Masses 1, 2, 5 and 10 with charges 3, 2, 1 and 1 in a 3D trap, at coupling 0.2

In the 3D continuum (ħ = 1), with no exchange symmetry imposed,
H = p₁²/2 + p₂²/4 + p₃²/10 + p₄²/20 + 3r₁²/2 + r₂² + r₃²/2 + r₄²/2 + 1.2/r₁₂ + 0.6/r₁₃ + 0.6/r₁₄ + 0.4/r₂₃ + 0.4/r₂₄ + 0.2/r₃₄.
Bound the lowest energy E.

Final and intermediate bounds are rounded outwards (lower ones down, upper ones up), with their coefficients rounded in the safe direction. Gaps come from the printed bounds.

1. No repulsion. Dropping the positive repulsion leaves independent oscillators, so E ≥ (3/2)(√3 + 1 + √5/5 + √10/10) ≥ 5.243.

2. Tangents. By convexity in r², g/r ≥ 3g/(2d) − gr²/(2d³):
d = 1.5: 1.2/r₁₂ ≥ 1.2 − 0.356r₁₂²/2
d = 1.4: 0.6/r₁₃ ≥ 0.6428 − 0.219r₁₃²/2
d = 1.4: 0.6/r₁₄ ≥ 0.6428 − 0.219r₁₄²/2
d = 1.4: 0.4/r₂₃ ≥ 0.4285 − 0.146r₂₃²/2
d = 1.3: 0.4/r₂₄ ≥ 0.4615 − 0.183r₂₄²/2
d = 1.3: 0.2/r₃₄ ≥ 0.2307 − 0.092r₃₄²/2
The potential is then at least 3.6063 + Σ Kᵢⱼrᵢ·rⱼ/2, with K = [2.206, 0.356, 0.219, 0.219; 0.356, 1.315, 0.146, 0.183; 0.219, 0.146, 0.543, 0.092; 0.219, 0.183, 0.092, 0.506].

3. A sum of squares. For symmetric B and the mass matrix M, Σ ‖(∇ⱼ + (Br)ⱼ)ψ‖²/(2mⱼ) ≥ 0 says that the kinetic energy plus r·BM⁻¹Br/2 is at least (3/2)Σ Bᵢᵢ/mᵢ. B = [1.47, 0.15, 0.12, 0.12; 0.15, 1.59, 0.11, 0.16; 0.12, 0.11, 1.59, 0.13; 0.12, 0.16, 0.13, 2.15] leaves
K − BM⁻¹B = [0.02953, 0.01169, −0.00537, 0.00168; 0.01169, 0.02347, 0.00349, 0.00054; −0.00537, 0.00349, 0.01524, −0.00049; 0.00168, 0.00054, −0.00049, 0.01317],
which is diagonally dominant, hence nonnegative. Dropping it, E ≥ 3.6063 + (3/2)(1.47 + 1.59/2 + 1.59/5 + 2.15/10) ≥ 7.803.

4. A Gaussian trial state. In exp(−r·Cr/20), ⟨pᵢ²⟩ = 0.15Cᵢᵢ, and each Cartesian component has the covariance 5C⁻¹. A component of rᵢⱼ has the variance σ² = 5(C⁻¹ᵢᵢ + C⁻¹ⱼⱼ − 2C⁻¹ᵢⱼ), and ⟨1/rᵢⱼ⟩ = √(2/π)/σ. Take C = [14, 2, 1, 2; 2, 15, 1, 2; 1, 1, 15, 1; 2, 2, 1, 19], whose leading minors are 14, 206, 3065, 56629, with C⁻¹ = [4185, −493, −221, −377; −493, 3901, −204, −348; −221, −204, 3814, −156; −377, −348, −156, 3065]/56629.
Kinetic energy: 0.075(14 + 15/2 + 15/5 + 19/10) = 1.98
Trap: (15/2)(3·4185 + 2·3901 + 3814 + 3065)/56629 ≤ 3.6072
Repulsion: √(22651.6/π)·(1.2/√9072 + 0.6/√8441 + 0.6/√8004 + 0.4/√8123 + 0.4/√7662 + 0.2/√7191) ≤ 3.1590
So E ≤ 1.98 + 3.6072 + 3.1590 ≤ 8.747.

Result: 7.803 ≤ E ≤ 8.747. The gap is 26.9% of the trial energy's rise above step 1, 3.504.

Second case. With no exchange symmetry imposed,
H = p₁²/2 + p₂²/4 + p₃²/10 + p₄²/20 + 3r₁²/2 + r₂² + r₃²/2 + r₄²/2 + 3/r₁₂ + 1.5/r₁₃ + 1.5/r₁₄ + 1/r₂₃ + 1/r₂₄ + 0.5/r₃₄.

1. No repulsion. As in the last case.

2. Tangents. By convexity in r², g/r ≥ 3g/(2d) − gr²/(2d³):
d = 1.7: 3/r₁₂ ≥ 2.6470 − 0.611r₁₂²/2
d = 1.7: 1.5/r₁₃ ≥ 1.3235 − 0.306r₁₃²/2
d = 1.6: 1.5/r₁₄ ≥ 1.4062 − 0.367r₁₄²/2
d = 1.7: 1/r₂₃ ≥ 0.8823 − 0.204r₂₃²/2
d = 1.6: 1/r₂₄ ≥ 0.9375 − 0.245r₂₄²/2
d = 2: 0.5/r₃₄ ≥ 0.375 − 0.063r₃₄²/2
The potential is then at least 7.5715 + Σ Kᵢⱼrᵢ·rⱼ/2, with K = [1.716, 0.611, 0.306, 0.367; 0.611, 0.94, 0.204, 0.245; 0.306, 0.204, 0.427, 0.063; 0.367, 0.245, 0.063, 0.325].

3. A sum of squares. B = [1.28, 0.31, 0.18, 0.23; 0.31, 1.28, 0.16, 0.22; 0.18, 0.16, 1.37, 0.01; 0.23, 0.22, 0.01, 1.55] leaves
K − BM⁻¹B = [0.01778, 0.00498, 0.00125, 0.00249; 0.00498, 0.01474, 0.00174, −0.00152; 0.00125, 0.00174, 0.00641, −0.00029; 0.00249, −0.00152, −0.00029, 0.00763],
which is diagonally dominant, hence nonnegative. Dropping it, E ≥ 7.5715 + (3/2)(1.28 + 1.28/2 + 1.37/5 + 1.55/10) = 11.095.

4. A Gaussian trial state. Take C = [12, 3, 2, 2; 3, 12, 2, 2; 2, 2, 10, 2; 2, 2, 2, 12], whose leading minors are 12, 135, 1278, 14364, with C⁻¹ = [1320, −276, −180, −144; −276, 1320, −180, −144; −180, −180, 1548, −198; −144, −144, −198, 1278]/14364.
Kinetic energy: 0.075(12 + 12/2 + 10/5 + 12/10) = 1.59
Trap: (15/2)(3·1320 + 2·1320 + 1548 + 1278)/14364 ≤ 4.9217
Repulsion: √(5745.6/π)·(3/√3192 + 1.5/√3228 + 1.5/√2886 + 1/√3228 + 1/√2886 + 0.5/√3222) ≤ 6.5195
So E ≤ 1.59 + 4.9217 + 6.5195 ≤ 13.032.

Result: 11.095 ≤ E ≤ 13.032. The gap is 24.9% of the trial energy's rise above step 1, 7.789.

Third case. With no exchange symmetry imposed,
H = p₁²/2 + p₂²/4 + p₃²/10 + p₄²/20 + 3r₁²/2 + r₂² + r₃²/2 + r₄²/2 + 6/r₁₂ + 3/r₁₃ + 3/r₁₄ + 2/r₂₃ + 2/r₂₄ + 1/r₃₄.

1. No repulsion. Dropping the positive repulsion leaves independent oscillators, so E ≥ (3/2)(√3 + 1 + √5/5 + √10/10) ≥ 5.24.

2. Tangents. By convexity in r², g/r ≥ 3g/(2d) − gr²/(2d³):
d = 2.03: 6/r₁₂ ≥ 4.433 − 0.718r₁₂²/2
d = 2: 3/r₁₃ ≥ 2.25 − 0.375r₁₃²/2
d = 2: 3/r₁₄ ≥ 2.25 − 0.375r₁₄²/2
d = 2: 2/r₂₃ ≥ 1.5 − 0.25r₂₃²/2
d = 2: 2/r₂₄ ≥ 1.5 − 0.25r₂₄²/2
d = 2: 1/r₃₄ ≥ 0.75 − 0.125r₃₄²/2
The potential is then at least 12.683 + Σ Kᵢⱼrᵢ·rⱼ/2, with K = [1.532, 0.718, 0.375, 0.375; 0.718, 0.782, 0.25, 0.25; 0.375, 0.25, 0.25, 0.125; 0.375, 0.25, 0.125, 0.25].

3. A sum of squares. B = [1.19, 0.4, 0.24, 0.25; 0.4, 1.09, 0.21, 0.22; 0.24, 0.21, 0.89, 0.14; 0.25, 0.22, 0.14, 1.23] leaves
K − BM⁻¹B = [0.01813, 0.00842, 0.00118, −0.00397; 0.00842, 0.01429, −0.00091, −0.00284; 0.00118, −0.00091, 0.00997, −0.00024; −0.00397, −0.00284, −0.00024, 0.00809],
which is diagonally dominant, hence nonnegative. Dropping it, E ≥ 12.683 + (3/2)(1.19 + 1.09/2 + 0.89/5 + 1.23/10) ≥ 15.73.

4. A Gaussian trial state. Take C = [11, 4, 3, 2; 4, 10, 1, 3; 3, 1, 9, −1; 2, 3, −1, 13], whose leading minors are 11, 94, 769, 9035, with C⁻¹ = [1060, −360, −325, −105; −360, 1111, −26, −203; −325, −26, 1131, 143; −105, −203, 143, 769]/9035.
Kinetic energy: 0.075(11 + 10/2 + 9/5 + 13/10) ≤ 1.433
Trap: (15/2)(3·1060 + 2·1111 + 1131 + 769)/9035 ≤ 6.062
Repulsion: √(3614/π)·(6/√2891 + 3/√2841 + 3/√2039 + 2/√2294 + 2/√2286 + 1/√1614) ≤ 11.627
So E ≤ 1.433 + 6.062 + 11.627 ≤ 19.13.

Result: 15.73 ≤ E ≤ 19.13. The gap is 24.5% of the trial energy's rise above step 1, 13.89.